A donor off centre in a square quantum well

An electron between hard walls at z = 0 and 0.75 has H = ½p² − 1/r, with r measured from z = 0.1875 on the axis, in effective atomic units. In the continuum, enclose E, the lowest level with L_z = 0, measured from (8/9)π².

Bounds are rounded outwards (lower ones down, upper ones up), with the costs Δ rounded down, and θ and the lowest K up. Percentages come from the printed bounds, and the one after “at most” is rounded up.

With ρ the distance in the plane, 1/r ≤ 1/ρ gives the two-dimensional level n = 1/2, E ≥ −2.

Subband n is sin(nπz/0.75). The next six subbands, 2, 3, 4, 5, 6 and 7, cost 3, 8, 15, 24, 35 and 48 times (8/9)π² more than the lowest, or at least Δ = 26.3, 70.1, 131, 210, 307 and 421. Hydrogen's ground state gives ⟨1/r⟩ ≤ √(2⟨K⟩) for the whole kinetic energy K. The ratio of that bound to K's excess over the threshold falls as K grows. So in the higher subbands it is greatest at their lowest K, about 35.1, where it's √70.2/26.3 ≤ θ = 0.32. So 0.68Δ is left after the attraction. Let V(ρ) be the elements of 1/r from the lowest subband, with V₁ the diagonal one. Keeping that subband alone, the planar well of depth V₁ bounds E from above. Completing a square with each higher subband's remaining cost gives the deeper well W = V₁ + ΣV²/(0.68Δ), which bounds it from below. The table shows three of the V. Its W sums five, unrounded, and charges the rest of the variance to the sixth Δ.
ρ | 1/ρ | V₁ | V to 2 | V to 3 | V to 4 | variance of 1/r | W | 0.69/ρ + 0.5
0.03 | 33.3 | 8.52 | 6.0 | 2.3 | −0.87 | 60 | 10.8 | 23.5
0.05 | 20.0 | 7.17 | 4.3 | 1.2 | −0.72 | 25 | 8.27 | 14.3
0.08 | 12.5 | 5.94 | 2.9 | 0.51 | −0.53 | 9.8 | 6.42 | 9.13
0.1 | 10.0 | 5.36 | 2.3 | 0.27 | −0.42 | 5.9 | 5.66 | 7.40
0.2 | 5.00 | 3.65 | 0.91 | −0.077 | −0.13 | 0.86 | 3.70 | 3.95
0.3 | 3.33 | 2.76 | 0.44 | −0.086 | −0.041 | 0.20 | 2.77 | 2.80
0.5 | 2.00 | 1.83 | 0.14 | −0.044 | −0.0029 | 0.022 | 1.84 | 1.88
0.8 | 1.25 | 1.20 | 0.042 | −0.016 | 0.0013 | 0.0020 | 1.20 | 1.36
1 | 1.00 | 0.975 | 0.023 | −0.0088 | 0.0010 | 6.0e-4 | 0.975 | 1.19
2 | 0.500 | 0.497 | 0.0031 | −0.0013 | 2.2e-4 | 1.1e-5 | 0.497 | 0.845
The last column is proved to exceed W, so E ≥ −0.5 − 0.69²/(2·0.5²) ≥ −1.46. The mean squared separation along z is 0.5625·(7/48 − 0.5/π²) ≈ 0.0535, so far out V₁ ≈ 1/ρ − 0.0268/ρ³.

Fine staircases put V₁'s level between −1.0644 and −1.0602, so E ≤ −1.0602. All the V² add up to the variance of 1/r in the lowest subband, so W's sum can stop after a few terms, with the remainder charged to the next Δ:
terms | next Δ | lower | gap/binding | seconds
0 | 26.3 | −1.1118 | 4.9% | 0.6
1 | 70.1 | −1.1006 | 3.8% | 0.7
2 | 131 | −1.0980 | 3.6% | 0.7
3 | 210 | −1.0969 | 3.5% | 0.7
5 | 421 | −1.0963 | 3.4% | 0.8
So one subband misses at most 3.5% of the binding energy, which is taken at the upper bound. The staircases' own error is 12% of the last gap.

The one-subband state has ⟨ρ⟩ ≈ 0.803 and ⟨V₁⟩ ≈ 1.73, and ⟨V²⟩/Δ is 0.50/26.3 ≈ 0.019 for 2, 0.042/70.1 ≈ 6.0e-4 for 3, 0.012/131 ≈ 9.2e-5 for 4, 0.055/210 ≈ 2.6e-4 for 5 and 0.049/307 ≈ 1.6e-4 for 6 (uncertified).

Scaling the whole geometry, with each E measured from its own subband:
width | θ | lower | upper | gap/binding
0.225 | 0.096 | −1.50310 | −1.49630 | 0.45%
0.45 | 0.2 | −1.2729 | −1.2561 | 1.3%
0.6 | 0.26 | −1.1722 | −1.1467 | 2.2%
0.75 | 0.32 | −1.0963 | −1.0602 | 3.4%
0.9 | 0.39 | −1.0397 | −0.9893 | 5.1%